Casimir inequalities for the spin-(½, 5/2, 5/2) Heisenberg distorted diamond chain

Each cell n ∈ ℤ has spins aₙ, bₙ and cₙ of lengths ½, 5/2 and 5/2 (ħ = 1), and

H = Σₙ [2 (aₙ·bₙ + cₙ·aₙ₊₁) + bₙ·cₙ + 4 (aₙ·cₙ + bₙ·aₙ₊₁)].

Bound the ground-state energy per cell, e, in exact rationals by adding angular momenta.

Bounds and percentage ranges are rounded outwards (lower ends down, upper ends up), but a fraction's decimal after ≈ is rounded to the nearest. The gap and percentages come from the printed bounds.

Averaged over n, let x = ⟨aₙ·bₙ + cₙ·aₙ₊₁⟩/2, y = ⟨bₙ·cₙ⟩ and z = ⟨aₙ·cₙ + bₙ·aₙ₊₁⟩/2, so that e = 4x + y + 8z. A block here is two groups of spins, with one coupling inside each and one between them. The pairs in a group of total length A add up to [A(A + 1) − Σs(s + 1)]/2, and groups of lengths A ≥ B have a scalar product in [−B(A + 1), AB]. A block's lowest level, averaged over its images under the lattice's symmetries, is a linear inequality on the means, and a linear program combines these.

Single bonds give x ≥ −7/4, y ≥ −35/4 and z ≥ −7/4, so e ≥ −7 − 35/4 − 14 = −119/4 = −29.75.

Blocks of three spins:
- With b₁ + c₁ of length 0, 1, 2, 3, 4 or 5, 4 a₁·(b₁ + c₁) + b₁·c₁ is at least −35/4, −47/4, −47/4, −43/4, −35/4 or −23/4, so 4x + y + 4z ≥ −47/4 (the last optimum had −91/4).
- a₂·(b₁ + c₂) ≥ −½×(5 + 1), so z ≥ −3/2 (was −7/4).
Then e = (4x + y + 4z) + 4z ≥ −47/4 − 6 = −71/4 = −17.75. An optimal point is x = 1/2, y = −31/4, z = −3/2. Such blocks of four, five or six gain nothing in x, y and z alone.

Bring in the uncoupled p = ⟨bₙ·bₙ₊₁ + cₙ·cₙ₊₁⟩/2 and q = ⟨bₙ·cₙ₊₁⟩, which must cancel in the end:
- With b₁ + c₁ + c₂ of length ½, 3/2, 5/2, 7/2, 9/2, 11/2, 13/2 or 15/2, 9 a₂·(b₁ + c₁ + c₂) + b₁·c₁ + b₁·c₂ + c₁·c₂ is at least −39/2, −45/2, −49/2, −51/2, −51/2, −49/2, −45/2 or −39/2, so 9x + y + 18z + p + q ≥ −51/2.
- With b₁ + c₁ of length 0, 1, 2, 3, 4 or 5, −4 c₂·(b₁ + c₁) + 5 b₁·c₁ is at least −175/4, −195/4, −195/4, −175/4, −135/4 or −75/4, so 5y − 4p − 4q ≥ −195/4.
Then e = (4/9)(9x + y + 18z + p + q) + (1/9)(5y − 4p − 4q) ≥ −34/3 − 65/12 = −67/4 = −16.75. An optimal point is x = 1/4, y = −31/4, z = −5/4, p = 5/4, q = 5/4.

All two-group blocks of up to six among seven consecutive spins (ordered a₁, b₁, c₁, a₂, …), with 12 unknowns, give e ≥ −16.6075 from 9 inequalities, a separate certificate that is not printed. The uncoupled p and q were picked with hindsight, by trying subsets of the means in this program's certificate.

From above, take products of blocks in which two groups at full length are coupled to their least total spin. The projection theorem gives the moments, and a bond between blocks has their product. Periods of 1, 2 and 3 cells were searched.
- Single spins, repeated every two cells: point a₁, b₁, c₂ up and c₁, a₂, b₂ down. Then x = 5/4, y = −25/4 and z = −5/4, so e ≤ −45/4 = −11.25.
- Pairs, repeated every two cells: couple c₁ with a₁ to total spin 2, pointing up, so that ⟨a₁·c₁⟩ = −7/4, ⟨cᶻ₁⟩ = 7/3 and ⟨aᶻ₁⟩ = −1/3; likewise b₁ with a₂, pointing down; point b₂ up and c₂ down. Then x = (2×7/9 + 2×5/6)/4 = 29/36, y = (−49/9 − 25/4)/2 = −421/72 and z = (−2×7/4 − 2×5/6)/4 = −31/24, so e ≤ −311/24 ≈ −12.9583.
- Up to five spins, repeated every two cells: couple b₁ + c₂ (spin 5) with a₂ to total spin 9/2, pointing down, so that, for example, ⟨b₁·a₂⟩ = −3/2, ⟨bᶻ₁⟩ = −27/11 and ⟨aᶻ₂⟩ = 9/22; likewise b₂ + c₃ with a₃, pointing up. Then x = 243/242, y = −729/121 and z = −3/2, so e ≤ −1695/121 ≈ −14.0083.

Numerically, locally translation-invariant density matrices on 7 spins certify e ≥ −15.145 (5 s for the best cluster tried), and a matrix-product state of bond dimension 32 certifies e ≤ −15.134 (7 s). The gap between the rational bounds −16.6075 (from all two-group blocks) and −1695/121 is 2.60, about 17% of |e| ≈ 15.134. By the numerical bounds, the rational lower bound's own error is 56 to 57% of that gap.

The matrix-product state has x = 0.9767, y = −7.8452, z = −1.3995, p = −4.5888 and q = 4.8846 (uncertified). Its excess over −67/4 is the sum of each inequality's slack times its multiplier:

inequality | slack | multiplier | product
9x + y + 18z + p + q ≥ −51/2 | 1.5499 | 4/9 | 0.6888
5y − 4p − 4q ≥ −195/4 | 8.3408 | 1/9 | 0.9268

These products, from the rounded means, add up to 1.6156.

With coupling J on the z bonds, e = 4x + y + 2Jz. Keep to coupled pairs. Other blocks then matter too:
- a₂·(c₁ + b₂) ≥ −½×(5 + 1), so x ≥ −3/2.
- (a₁ + b₁ + c₁)² ≥ 3/4 (spin ½ or more) puts its three pairs' sum at or above (3/4 − 3/4 − 2×35/4)/2, so x + y + z ≥ −35/4.
- b₁·(a₁ + c₁) ≥ −5/2×(3 + 1), so x + y ≥ −10.

J | optimal x, y, z | e ≥
0 to 1/2 | −3/2, −17/2, 5/4 | −29/2 + (5/2)J
1/2 to 2 | −3/2, −31/4, 1/2 | −55/4 + J
2 to 8 | 1/2, −31/4, −3/2 | −23/4 − 3J